A particle in an octomino

· A B ·
· · C D
E F G ·
H · · ·

A to H are unit squares. Bound the lowest eigenvalue λ of the continuum −∇² in the lettered region, with ψ = 0 on its walls. How much does λ rise when one square is removed?

Bounds, including those on each rise, are rounded outwards (lower ones down, upper ones up). Gaps and rises come from the printed bounds.

Enlarging the region lowers λ, so the enclosing 4×4 box gives λ ≥ π²(1/16 + 1/16) ≥ 1.233. Rounding it into a disc of the same area 8 also lowers it (Faber–Krahn), so λ ≥ 2.4048²π/8 ≥ 2.271. Along a wall-to-wall chord of length ℓ, the kinetic energy is at least π²/ℓ² per unit probability. Summed over the axis-parallel chords through a point, 1/ℓ² is 1/9 + 1/9 = 2/9 in G; 1/9 + 1/4 = 13/36 in B, C and E; 1/9 + 1 = 10/9 in F; 1/4 + 1 = 5/4 in A, D and H. So λ ≥ 2π²/9 ≥ 2.193.

The inscribed 1×3 rectangle BCG gives λ ≤ 10π²/9 ≤ 10.97. A better trial state mixes the normalized ground states of four rectangles, each extended by zero: u₁ on BCG (1×3, level 10.97), u₂ on EFG (3×1, level 10.97), u₃ on AB (2×1, level 12.34) and u₄ on CD (2×1, level 12.34). Where they overlap, (∫uᵢuⱼ, ∫∇uᵢ·∇uⱼ) is (0.128, 0.282) for u₁u₂; (0.214, 0.767) for u₁u₃; (0.429, 1.54) for u₁u₄. These are rounded to the safe side, and ψ = 10u₁ + 4u₂ + 3u₃ + 6u₄ has ∫ψ² ≥ 235.56 and ∫|∇ψ|² ≤ 2081.2, so λ ≤ 8.836.

Hersch's method gives each shared edge its own number p, and adds p∫ψ² over that edge to the energy on one side and −p∫ψ² on the other, which changes nothing in total. Each square then separates into intervals with these Robin coefficients at their ends (∞ at walls), and λ is at least the lowest square's level. The table gives each interval's two coefficients and its ground state, with rounded constants and coordinates measured within the square, and adds up the exact levels, each rounded down.

square | x ends: ground state | y ends: ground state | level ≥
A | (∞, −2): sinh(1.92x) | (∞, ∞): sin(πy) | −3.67 + 9.86 = 6.19
B | (2, ∞): sin(2.29(1−x)) | (−0.6, ∞): sin(1.05(1−y)) | 5.23 + 1.10 = 6.33
C | (∞, 2): sin(2.29x) | (0.5, 0.6): cos(1.00y − 0.46) | 5.23 + 1.00 = 6.23
D | (−2, ∞): sinh(1.92(1−x)) | (∞, ∞): sin(πy) | −3.67 + 9.86 = 6.19
E | (∞, −0.6): sin(1.05x) | (2, ∞): sin(2.29(1−y)) | 1.10 + 5.23 = 6.33
F | (0.6, −1.8): cosh(1.85x + 0.34) | (∞, ∞): sin(πy) | −3.41 + 9.86 = 6.45
G | (1.8, ∞): sin(2.25(1−x)) | (∞, −0.5): sin(1.17y) | 5.04 + 1.35 = 6.39
H | (∞, ∞): sin(πx) | (∞, −2): sinh(1.92y) | 9.86 − 3.67 = 6.19

Hence λ ≥ 6.19, set by A, D and H. Subdividing tightens this. Each row below uses the optimal p on its grid for the lower bound, and Rayleigh–Ritz with piecewise biquadratic functions for the upper one. Graded parts grow as 1:3:5:… from both ends.

parts per side | numbers p | functions | lower | upper | gap/upper | time
1 | 7 | 15 | 6.29 | 7.74 | 19% | 8 ms
2 equal | 46 | 93 | 6.73 | 7.62 | 12% | 10 ms
4 equal | 220 | 441 | 7.11 | 7.54 | 5.7% | 30 ms
8 equal | 952 | 1905 | 7.31 | 7.51 | 2.7% | 0.1 s
8 graded | 952 | 1905 | 7.395 | 7.488 | 1.2% | 0.1 s
16 graded | 3952 | 7905 | 7.457 | 7.485 | 0.37% | 0.5 s

The certificate's 6.19 closes 75% of the gap between Faber–Krahn's 2.271 and the upper bound 7.485.

Removing a square can only raise λ. The same method encloses the new level, here for six of the squares, favouring the well-occupied ones, beside the (uncertified) probability that each held before. Rises are measured from [7.457, 7.485].

removed | probability | lower | upper | rise
A | 2.1% | 7.698 | 7.740 | 2.8% to 3.8%
B, which cuts off A | 15% | 8.481 | 8.523 | 13% to 15%
C, which cuts off D and AB | 53% | 9.380 | 9.407 | 25% to 27%
D | 9.3% | 8.814 | 8.844 | 17% to 19%
G, which cuts off EFH | 16% | 8.626 | 8.669 | 15% to 17%
H | <0.1% | 7.445 | 7.491 | at most 0.46%